Freezing one spin at a time: a lower bound for an open sawtooth chain of 7 triangles in the attractive Hubbard model

The 15 sites have one orbital each, and the 21 bonds are 1–2–…–8, 1–9, 2–9, 2–10, 3–10, 3–11, 4–11, 4–12, 5–12, 5–13, 6–13, 6–14, 7–14, 7–15 and 8–15. The Hamiltonian is H = −t Σ hᵢⱼ + U Σ nᵢ↑nᵢ↓, where hᵢⱼ = Σσ (c†ᵢσ cⱼσ + h.c.) hops along a bond. Here t = 1 and U = −4, so energies are in units of t.

We bound E₀, the lowest energy of this finite lattice model with 16 electrons, from below using only 15×15 matrices.

Bounds are rounded outwards (lower ones down, upper ones up), unless marked “about”. Gaps and percentages come from the printed numbers.

The one-electron levels are −3.112, −2.755, −2.218, −1.578, −0.941, −0.421, −0.102, 1 (twice), 1.249, 1.293, 1.382, 1.535, 1.741 and 1.926, so 16 free electrons leave an open shell, with two in the two orbitals at 1. Minimizing the one-body part and the interaction separately gives about −52.25. From above, the best determinant found gives −40.229 and a matrix-product state of bond dimension 200 gives E₀ ≤ −42.437, a correlation energy of 2.208.

Every multiplet has a state with eight electrons of each spin. Write H = H↑ + H↓, where H↑ has the up spins' one-body terms and half of the interaction. The down electrons don't move in H↑ (a Falicov–Kimball model), so its minimum is found by freezing them on eight sites, lowering those by 2, and filling the lowest eight levels. H↓ has the same minimum. There are 6,435 patterns, in 1,745 symmetry classes, and all were bounded in interval arithmetic in 0.08 s. These are the lowest eight and the highest two. A bond is cut if just one of its ends holds a frozen electron.

frozen on | equivalent patterns | bonds cut | moving electrons there | energy ≥
{1, 8, 9, 10, 11, 12, 13, 14} | 4 | 14 | 6.46 | −21.7719
{1, 7, 9, 10, 11, 12, 13, 14} | 2 | 14 | 6.40 | −21.6224
{1, 3, 8, 9, 10, 12, 13, 14} | 4 | 14 | 6.44 | −21.5894
{1, 6, 8, 9, 10, 11, 12, 14} | 4 | 14 | 6.44 | −21.5870
{1, 4, 8, 9, 10, 12, 13, 14} | 4 | 14 | 6.44 | −21.5870
{1, 5, 8, 9, 10, 11, 12, 14} | 4 | 14 | 6.44 | −21.5868
{1, 5, 8, 9, 10, 11, 13, 14} | 4 | 14 | 6.44 | −21.5867
{1, 4, 8, 9, 10, 11, 13, 14} | 4 | 14 | 6.44 | −21.5866
{1, 2, 3, 4, 5, 9, 10, 11} | 2 | 4 | 5.96 | −20.2054
{1, 2, 3, 4, 9, 10, 11, 12} | 2 | 2 | 5.90 | −20.1691

With {1, 8, 9, 10, 11, 12, 13, 14} frozen, the filled levels are −3.971, −3.751, −3.366, −2.913, −2.505, −2.214, −2.051 and −1, and the next is 0.013. No pattern cuts more than its 14 bonds. Before rounding, the filled levels add up to the table's first energy, so E₀ ≥ 2×(−21.7719) = −43.5438. That closes 89% of the distance from −52.25 to the upper bound and leaves 50% of the correlation energy.

Nothing yet makes the frozen and the moving electrons share one density, as the two spins do at Sᶻ = 0 in any multiplet. Adding Σ wᵢ(nᵢ↑ − nᵢ↓) to H↑ and subtracting it from H↓ leaves H unchanged, and keeps the halves mirror images. A moving electron now pays wᵢ and a frozen one −wᵢ. The table gives mean densities per spin and site for the pattern above, each rounded on its own, and tuned values of w, with w₁ = 0.

equivalent sites | frozen | moving | trial state | w
1, 8, 9, 15 | 3/4 | 0.69 | 0.66 | 0
2, 7 | 0 | 0.22 | 0.35 | 0.23
3, 6 | 0 | 0.23 | 0.37 | 0.21
4, 5 | 0 | 0.23 | 0.36 | 0.22
10, 14 | 1 | 0.77 | 0.64 | −0.14
11, 13 | 1 | 0.77 | 0.64 | −0.13
12 | 1 | 0.77 | 0.64 | −0.13

lowest patterns now | bonds cut | filled levels' sum ≥ | Σw over the pattern | energy ≥
{1, 3, 5, 7, 9, 10, 12, 14} | 14 | −21.1040 | 0.25 | −21.3540
{1, 4, 7, 8, 9, 10, 12, 13} | 14 | −21.3038 | 0.05 | −21.3538
{1, 4, 6, 8, 9, 10, 12, 13} | 14 | −21.3233 | 0.03 | −21.3533
{1, 5, 7, 9, 10, 11, 13, 14} | 14 | −21.4427 | −0.09 | −21.3527
{1, 3, 5, 8, 9, 10, 12, 14} | 14 | −21.3325 | 0.02 | −21.3525
{1, 4, 7, 9, 10, 12, 13, 14} | 14 | −21.4423 | −0.09 | −21.3523

So E₀ ≥ 2×(−21.3540) = −42.7080, and the gap shrinks by 76%, to 12% of the correlation energy. For other U and electron numbers N the same steps give:

U | N | a lowest pattern at w = 0 | bonds cut | E₀ ≥ | with tuned w | E₀ ≤ (determinant)
0.5 | 16 | {1, 2, 3, 4, 5, 6, 7, 9} | 12 | −18.634 | −18.310 | −18.179
2 | 16 | {1, 2, 3, 4, 5, 6, 7, 9} | 12 | −14.246 | −13.334 | −12.068
4 | 16 | {1, 2, 3, 4, 5, 6, 7, 9} | 12 | −9.357 | −8.099 | −4.961
8 | 16 | {1, 2, 3, 4, 5, 6, 7, 9} | 12 | −1.922 | −1.103 | 2.740
16 | 16 | {2, 3, 4, 5, 6, 7, 11, 12} | 10 | 8.336 | 8.761 | 12.073
−4 | 10 | {1, 3, 6, 8, 12} | 14 | −31.770 | −31.685 | −28.611
−4 | 12 | {1, 6, 8, 10, 11, 12} | 14 | −36.092 | −35.943 | −32.680
−4 | 14 | {1, 8, 10, 11, 12, 13, 14} | 14 | −40.413 | −39.572 | −36.784
−4 | 18 | {1, 8, 9, 10, 11, 12, 13, 14, 15} | 14 | −46.676 | −45.723 | −43.675
−4 | 20 | {1, 3, 8, 9, 10, 11, 12, 13, 14, 15} | 14 | −49.271 | −48.534 | −46.702
−4 | 22 | {1, 3, 6, 8, 9, 10, 11, 12, 13, 14, 15} | 14 | −51.866 | −51.204 | −49.728